Delsarte–Yudin and Cohn–Woo three-point bounds for 13 particles on the sphere S² with the Riesz repulsion 1/r²

N = 13 classical particles lie on the unit sphere in ℝ³, and r is the chord between two. The energy E sums 1/r² over all 78 pairs, and E₀ is its minimum.

Bounds are rounded outwards (lower ones down, upper ones up) after allowing for numerical error, which can move even a round value. The percentages that pairs and triples leave or close come from the printed bounds.

With t = x·y = 1 − r²/2, a pair has f(t) = 1/(2 − 2t). The zonal polynomials of S² are P₁ = t, P₂ = (3t² − 1)/2, P₃ = (5t³ − 3t)/2, P₄ = (35t⁴ − 30t² + 3)/8, P₅ = (63t⁵ − 70t³ + 15t)/8, P₆ = (231t⁶ − 315t⁴ + 105t² − 5)/16, … By the addition theorem, each structure factor S_k = 1 + (2/13) Σ_pairs P_k(t) is a sum of squares. For h = Σ c_k P_k,
E = 84.5 c₀ − 6.5 h(1) + Σ_pairs (f − h) + 6.5 Σ_(k≥1) c_k S_k,
so E₀ ≥ 84.5 c₀ − 6.5 h(1) if h ≤ f and c₁, c₂, … ≥ 0.

Where should h touch f? The uniform moments are ⟨t^j⟩ = 0, 1/3, 0, 1/5, 0, 1/7, … If S₁ to S_m vanished, a particle's 12 partners would have Σ t^j = 13⟨t^j⟩ − 1 = −1, 10/3, −1, 8/5, −1, 6/7, … up to j = m. Rule m, the Gauss or Radau quadrature for these sums, puts w partners at each root t of a polynomial. As f's derivatives are nonnegative, its Hermite interpolant there is an h ≤ f. Each has c_k ≥ 0, and proves E₀ ≥ 6.5 Σ w f. The last column is the rule's own 1 + Σ w P_(m+1)(t), which no real configuration can make negative. All entries are calculated from the unrounded t and w.
m | polynomial | t (w) | f(t) | lower bound | S_(m+1)
1 | 12t + 1 | −1/12 (12) | 0.4615 | 35.9 | −4.9
2 | (t + 1)(33t − 7) | −1 (2.93), 7/33 (9.08) | 0.2500, 0.6346 | 42.18 | −4.6
3 | 27t² + 6t − 7 | −0.632 (5.68), 0.410 (6.32) | 0.3063, 0.8475 | 46.12 | −2.2
4 | (t + 1)(35t² − 2t − 7) | −1 (1.16), −0.420 (5.59), 0.477 (5.25) | 0.2500, 0.3522, 0.9555 | 47.291 | −0.78
5 | 20t³ + 15t² − 6t − 3 | −0.898 (1.91), −0.341 (5.08), 0.489 (5.01) | 0.2634, 0.3728, 0.9792 | 47.458 | 3.2
At m = 6, the rule has a root outside (−1, 1). Rule 5 has S₇ = 3.5, S₈ = −1.7, S₉ = 0.55, S₁₀ = 0.83, S₁₁ = 0.74. Imposing S_k ≥ 0 up to k = 20 gives 47.493.

For an explicit h of degree 5, round the nodes to −0.9, −0.9, −0.3, −0.3, 0.5, 0.5 (doubled where h is tangent). Calculated unrounded and shown to 5 decimals, f's divided differences are
order 0: 0.26316, 0.26316, 0.38462, 0.38462, 1, 1
order 1: 0.1385, 0.20243, 0.29586, 0.76923, 2
order 2: 0.10654, 0.15571, 0.59172, 1.53846
order 3: 0.08196, 0.31143, 1.18343
order 4: 0.16391, 0.62286
order 5: 0.32782
h = 0.26316 + 0.1385(t + 0.9) + 0.10654(t + 0.9)² + 0.08196(t + 0.9)²(t + 0.3) + 0.16391(t + 0.9)²(t + 0.3)² + 0.32782(t + 0.9)²(t + 0.3)²(t − 0.5)
= 0.49403 + 0.46482t + 0.49108t² + 0.73104t³ + 0.78677t⁴ + 0.32782t⁵
= 0.81507 + 1.04393 P₁ + 0.77697 P₂ + 0.43811 P₃ + 0.17983 P₄ + 0.04163 P₅.
Here f − h = (t + 0.9)²(t + 0.3)²(t − 0.5)² f⁽⁶⁾(ξ)/720 ≥ 0, h(1) = 3.2955 and E₀ ≥ 47.45.

Could real particles follow rule 5? Call its shells A, B, C. The polynomials ℓ_a = Σ ℓ_ak P_k that are 1 on shell a and 0 on the others are 0.2153 − 0.1917 P₁ + 0.863 P₂, 0.2295 − 0.8837 P₁ − 1.4415 P₂, 0.5552 + 1.0754 P₁ + 0.5784 P₂. Sums of their products would be uniform averages, so a pair in shell c, at t, would carry 13 Σ ℓ_ak ℓ_bk P_k(t)/n_k − ℓ_a(1)δ_bc − ℓ_b(1)δ_ac triangles with the other sides a and b, where n_k = 1, 3, 5 counts harmonics. The table uses the unrounded t and ℓ, and takes each triangle on one of its sides.
ab on c | Gram determinant | count
AA on A | −2.868 | 0.061
AB on A | −1.28 | −0.217
AC on A | −0.063 | 1.068
BB on A | −0.249 | 1.48
BC on A | 0.138 | 3.816
CC on A | −0.716 | 0.124
BB on B | 0.571 | 1.964
BC on B | 0.642 | 1.558
CC on B | 0.241 | 2.014
CC on C | 0.516 | 1.919
The count is negative for AB on A. The count is positive, although a negative determinant forbids the triangle, for AA on A, AC on A, BB on A and CC on A.

For three distinct particles x, y, z let u = x·y, v = x·z, p = y·z − uv and q = (1 − u²)(1 − v²). The zonal polynomials of the azimuths about x become Q₀ = 1, Q₁ = p, Q₂ = 2p² − q, Q₃ = 4p³ − 3pq, Q₄ = 8p⁴ − 8p²q + q², Q₅ = 16p⁵ − 20p³q + 5pq², … Averaged over triples, M_k[i, j] = 11⟨u^i v^j Q_k⟩ + ⟨u^(i+j) (1 − u²)^k⟩ is positive semidefinite, by the same addition theorem, and the Gram determinant requires q ≥ p². A semidefinite program adds this up to total degree D, and interval arithmetic verifies its bound.
D | moments | nearest shells t (w) with w > 0.06, uncertified | lower bound | seconds
10 | 66 | …, −0.91 (0.8), −0.49 (3.6), −0.16 (2.1), 0.47 (3.7), 0.54 (1.2) | 47.544 | 0.4
12 | 101 | …, −0.53 (2.6), −0.26 (2.8), 0.17 (0.3), 0.45 (3.1), 0.56 (1.8) | 47.621 | 0.9
14 | 146 | …, −0.41 (3.1), −0.17 (1.4), 0.35 (1.3), 0.51 (3.3), 0.58 (0.5) | 47.655 | 3.3
16 | 203 | …, −0.49 (2.9), −0.26 (2.1), 0.04 (0.4), 0.4 (2.2), 0.54 (2.8) | 47.6814 | 13

The best of 1000 numerical descents has, numerically, the point group C2v, 6 kinds of site (4 + 2 + 2 + 2 + 2 + 1) and the Delaunay coordinations 4 (×1), 5 (×10), 6 (×2), with t from −0.999 to 0.611. Its verified energy gives 47.6814 ≤ E₀ ≤ 47.7734. Pairs alone leave 0.59% of the upper bound. Triples close 18.2% of that at D = 10, 45.6% at D = 12, 57.8% at D = 14 and 67.2% at D = 16, leaving 0.19%.

At D = 12 the gain over pairs (uncertified) falls to 2% without M₁, 48% without M₂, 50% without M₃ and 71% without M₄. It stays above 95% without any one of q ≥ p², M₀ and M₅. These tests don't cover the other constraints. At D = 16, S₁ to S₉ are 0.00021, 0.0022, 0.0018, 0.012, 0.14, 3.6, 1.5, 0.37, 0.063 in the relaxed optimum and 5.3×10⁻⁵, 0.0015, 0.017, 0.0072, 0.25, 3.4, 1.6, 0.42, 0.058 in the trial. On the trial, the certificate's slack comes from penalized triangles (31%), M₄ (19%), M₃ (11%), M₂ (11%), M₀ (9%), M₁ (7%), M₇ (6%) and smaller terms (6%). No pair's slack can exceed the gap, so interval bounds on it show that a ground state has every r ≥ 0.53.